Rydberg blockade on a deltoidal icositetrahedron, at detuning Δ = 1.5

Among 26 atoms, the blockaded pairs are the path 1–2–…–19, the path 20–21–…–26, 1–18, 1–25, 2–17, 2–20, 3–8, 4–7, 4–17, 5–16, 6–11, 6–15, 7–10, 8–20, 9–21, 10–22, 12–15, 12–22, 13–23, 14–19, 14–26, 16–19, 18–26, 20–25, 21–24, 23–26. No such pair may be doubly excited. In units of half the Rabi frequency, H = −Σ σˣᵢ − Δk on the allowed configurations, where k counts excited atoms and Δ = 1.5. Bound the lowest energy E₀.

Bounds, including those on Hψ/ψ, ⟨k⟩ and the cliques' levels, are rounded outwards (lower ones down, upper ones up). Widths come from the printed bounds.

Keeping the blockade only inside the cliques {1,18}, {2,17}, {3,4}, {5,16}, {6,15}, {7,8}, {9,21}, {10,11}, {12,22}, {13,14}, {19}, {20}, {23,24}, {25,26} enlarges the space, which can only lower the energy. Each clique is then a superatom whose drive grows as √size, with lowest level −(1.5 + √(2.25 + 4×2))/2 > −2.351 and −(1.5 + √(2.25 + 4×1))/2 = −2, so E₀ ≥ −12×2.351 − 2×2 = −32.212.

Off-diagonal elements are ≤ 0, so E₀ ≥ min Hψ/ψ for any ψ > 0 (Barta). The N(k) configurations with k excitations leave at most F(k) atoms free to be excited. Take ψ = 1.24ᵏ. Then Hψ/ψ (last column) is lowest for an excited set that leaves the most free:
k | N | F | −k/1.24 − 1.5k − 1.24F ≥
0 | 1 | 26 | −32.24
1 | 26 | 22 | −29.59
2 | 277 | 19 | −28.18
3 | 1580 | 17 | −28
4 | 5318 | 15 | −27.83
5 | 11,058 | 13 | −27.66
6 | 14,608 | 11 | −27.48
7 | 12,616 | 10 | −28.55
8 | 7474 | 8 | −28.38
9 | 3310 | 6 | −28.2
10 | 1227 | 5 | −29.27
11 | 388 | 3 | −29.1
12 | 92 | 2 | −30.16
13 | 14 | 1 | −31.23
14 | 1 | 0 | −32.3
So this ψ gives E₀ ≥ −32.30. From above, ψ = 2.5ᵏ weights the rows by N×6.25ᵏ, mostly k = 8 (1.5%), k = 9 (4.1%), k = 10 (9.5%), k = 11 (18.7%), k = 12 (27.7%), k = 13 (26.3%) and k = 14 (11.8%). The unrounded weights give ⟨k⟩ ≥ 11.916, so E₀ ≤ −(1.5 + 2/2.5)⟨k⟩ ≤ −27.40.

Now let ψ be any function of k. Barta gives E₀ ≥ −28.94 if every ratio r(k) = ψ(k+1)/ψ(k) has F(k)r(k) ≤ 28.94 − 1.5k − k/r(k−1). Rounding each down:
  r(0) = 28.94/26 → 1.113
  r(1) = (28.94 − 1.5 − 1/1.113)/22 → 1.206
  r(2) = (28.94 − 3 − 2/1.206)/19 → 1.277
  r(3) = (28.94 − 4.5 − 3/1.277)/17 → 1.299
  r(4) = (28.94 − 6 − 4/1.299)/15 → 1.324
  r(5) = (28.94 − 7.5 − 5/1.324)/13 → 1.358
  r(6) = (28.94 − 9 − 6/1.358)/11 → 1.411
  r(7) = (28.94 − 10.5 − 7/1.411)/10 → 1.347
  r(8) = (28.94 − 12 − 8/1.347)/8 → 1.375
  r(9) = (28.94 − 13.5 − 9/1.375)/6 → 1.482
  r(10) = (28.94 − 15 − 10/1.482)/5 → 1.438
  r(11) = (28.94 − 16.5 − 11/1.438)/3 → 1.596
  r(12) = (28.94 − 18 − 12/1.596)/2 → 1.71
  r(13) = (28.94 − 19.5 − 13/1.71)/1 → 1.837
and finally 28.94 − 21 − 14/1.837 ≈ 0.32 ≥ 0. This is a tridiagonal eigenproblem with squared off-diagonals (k+1)F(k) = 26, 44, 57, 68, 75, 78, 77, 80, 72, 60, 55, 36, 26, 14. Rayleigh's upper bound replaces F(k) by its mean (k+1)N(k+1)/N(k), giving 26, 2²×277/26 ≈ 42.6, 3²×1580/277 ≈ 51.3, 4²×5318/1580 ≈ 53.9, 5²×11058/5318 ≈ 52.0, 6²×14608/11058 ≈ 47.6, 7²×12616/14608 ≈ 42.3, 8²×7474/12616 ≈ 37.9, 9²×3310/7474 ≈ 35.9, 10²×1227/3310 ≈ 37.1, 11²×388/1227 ≈ 38.3, 12²×92/388 ≈ 34.1, 13²×14/92 ≈ 25.7, 14²×1/14 ≈ 14.0.

Or each excited atom brings its own factor:
atoms | neighbours | factor | true occupation ≈
1, 3, 5, 9, 11, 13, 19, 24 | 1: {2,18,25} | 1.41 | 0.80
2, 4, 6, 8, 10, 12, 14, 16, 18, 21, 23, 25 | 2: {1,3,17,20} | 0.93 | <0.0001
7, 15, 17, 20, 22, 26 | 7: {4,6,8,10} | 1.41 | 0.80
Of the 57,990 configurations, none is worse than the first of these three:
  {1,3,5,7,9,11,13,15,17,19,20,22,24,26} excited, none free: −21 − 14/1.41 ≥ −30.930
  {2,4,6,8,10,12,14,16,18,21,23,25} excited, none free: −18 − 12/0.93 ≥ −30.904
  none excited, all free: −14×1.41 − 12×0.93 ≥ −30.900
So E₀ ≥ −30.930, against −32.30 with one factor.

Barta's and Rayleigh's bounds, each optimized separately, with parameters counted after symmetry and widths relative to the 7.003 that driving provably gains below −21:
  ψ(k), from the two tridiagonal eigenvalues (14 parameters, 0.2 s): [−28.9333, −27.4664], 21%
  a factor per excited atom (3 parameters, 0.1 s): [−30.9158, −28.0029], 42%
  × a function of k (16 parameters, 0.4 s): [−28.5655, −28.0030], 8.0%
  × a factor per free atom (19 parameters, 1 s): [−28.0191, −28.0030], 0.23%
  × second-neighbour pair factors (24 parameters, 0.9 s): [−28.0104, −28.0030], 0.11%
  eigenvector (all 57,990 configurations, 0.2 s): [−28.0031, −28.0030]

Elsewhere ψ(k) gives [−5.48, −5.28] at Δ = −4, [−16.57, −13.32] at Δ = 0, [−34.29, −33.50] at Δ = 2 and [−280.70, −280.69] at Δ = 20. For large Δ the ends approach −14Δ − 14/Δ and −14Δ − 14.0/Δ.